Onsager's lower bound for Cr¹¹⁺

Cr¹¹⁺ (aluminium-like chromium) has 13 electrons and a fixed nucleus, with H = Σᵢ(−½∇ᵢ² − 24/rᵢ) + W (continuum, nonrelativistic, atomic units), where W sums 1/rᵢⱼ over 78 pairs. Bound its lowest energy E by replacing W with a one-electron potential.

Bounds are rounded outwards (lower ones down, upper ones up). Gaps and percentages come from the printed numbers.

The Hartree–Fock determinant [Ne] 3s² 3p ²P° gives E ≤ −994.9. Its repulsion, 226.2, is a spherical Hartree energy of 265.7 less X = 39.5 for exchange and self-interaction. Dropping W leaves hydrogenic shells with 2, 8 and 3 electrons, so E ≥ −24²(2/2 + 8/8 + 3/18) = −1248.0.

Smear each electron into a unit cloud ∝ exp(−|x − xᵢ|²/s²). By Newton's theorem two clouds repel by at most 1/rᵢⱼ, and the 13 clouds minus any screening charge σ have positive Coulomb energy, a square that we drop. If σ is a sum of Gaussians with charges q and radii a,

W ≥ Σᵢu(rᵢ) − D,  u(r) = Σq erf(r/√(a² + s²))/r − 1/(√(2π)s),  D = ΣΣqq′/√(π(a² + a′²)).

The electrons are now independent, so E is at least the sum of the 13 lowest levels of −½∇² − 24/r + u, less D. One Gaussian, with q = 11.4, a = 0.23 and s = 0.11, makes u = 11.4 erf(r/√0.065)/r − 1/(0.11√(2π)) and D = 11.4²/(0.23√(2π)) ≤ 225.42. Sturm counts bound the levels from below, per electron: 1s² −242.46, 2s² −38.65, 2p⁶ −35.75, 3s² −15.79, 3p −14.78, so E ≥ −823.08 − 225.42 ≥ −1048.5.

Mean radii run from 0.064 to 0.78, so let each electron take, at each r, the allowed s that makes u largest. Each row refits the parameters (the first four rows start from the later ones), and its gap is measured from −994.9.

Gaussians in σ | total charge | allowed widths | E ≥ | gap | gap/X | seconds
1 | 11.4 | 0.11 | −1048.5 | 53.6 | 1.36 | 0.4
3 | 12.9 | 0.1 | −1045.4 | 50.5 | 1.28 | 0.3
3 | 13 | 0.076, 0.18 | −1036.0 | 41.1 | 1.04 | 0.3
3 | 13 | 0.06, 0.11, 0.27 | −1032.4 | 37.5 | 0.949 | 0.4
1 | 11.1 | all | −1036.6 | 41.7 | 1.06 | 0.3
2 | 12.2 | all | −1030.1 | 35.2 | 0.891 | 0.3
3 | 12.9 | all | −1029.2 | 34.3 | 0.868 | 0.9

Of the first row's gap, more Gaussians alone remove 5.8%, free widths alone 22%, and both 36%.

With the single width 0.1, (q, a) = (1.6, 0.11), (7.2, 0.22), (4.1, 0.62) gives D ≤ 229.35 and, per electron, the lower bounds 1s² −240.67, 2s² −38.65, 2p⁶ −35.62, 3s² −14.87, 3p −13.86, so E ≥ −815.96 − 229.35 ≥ −1045.4.

The last row's (q, a) = (1.9, 0.067), (6.6, 0.21), (4.4, 0.61) gives D ≤ 247.27 (the unrounded sum of self-energies near 21.5, 82.8, 12.7 and cross terms near 64.2, 15.4, 50.8). At a few radii, with one term for each Gaussian and the smeared electron's self-energy last, adding the terms as rounded:

r | best s | u(r) | screened charge 24 − ru
0.05 | 0.049 | 23.0 + 33.9 + 8.1 − 8.1 = 56.9 | 21.2
0.1 | 0.065 | 16.5 + 31.7 + 8.0 − 6.1 = 50.1 | 19.0
0.2 | 0.10 | 9.3 + 25.6 + 7.8 − 4.0 = 38.7 | 16.3
0.5 | 0.23 | 3.79 + 12.89 + 6.35 − 1.73 = 21.30 | 13.4
1 | 0.48 | 1.89 + 6.55 + 4.10 − 0.83 = 11.71 | 12.3
2 | 1.0 | 0.95 + 3.28 + 2.17 − 0.40 = 6.00 | 12.0

Its lowest levels, beside those of the bare nucleus:

subshell | electrons | −24²/2n² | level ≥ | running sum
1s | 2 | −288 | −233.06 | −466.12
2s | 2 | −72.0 | −37.38 | −540.88
2p | 6 | −72.0 | −34.13 | −745.66
3s | 2 | −32.0 | −12.42 | −770.50
3p | 1 | −32.0 | −11.39 | −781.89

So E ≥ −781.89 − 247.27 ≥ −1029.2, and the gap of 34.3 is 3.4% of the upper bound's size and 15% of the repulsion. Deleting each Gaussian in turn, without refitting, costs 20, 88 and 13.

Evaluating each step in the determinant splits the gap (uncertified):

source | first row | last row
smearing | 27.2 | 15.6
square: clouds about their spherical mean | 22.2 | 18.0
square: that mean minus σ | 3.1 | 0.1
the rest: orbital relaxation, mesh and rounding | 1.1 | 0.6

The hole energy, u minus the potential of σ, stands in for exchange. Per electron:

orbital | ⟨r⟩ | s there | exchange | hole energy | ratio
1s | 0.064 | 0.053 | −7.97 | −11.9 | 1.5
2s | 0.29 | 0.14 | −2.76 | −4.80 | 1.7
2p | 0.26 | 0.12 | −2.60 | −5.35 | 2.1
3s | 0.78 | 0.37 | −0.799 | −1.85 | 2.3
3p | 0.78 | 0.37 | −0.842 | −1.90 | 2.3

Summed over the determinant's electrons, hole energies overshoot exchange by 7.9, 21 and 3.2 in shells n = 1, 2 and 3. The gap is 3.1 times the 3p orbital's binding energy, 10.9, far too coarse for ionization energies.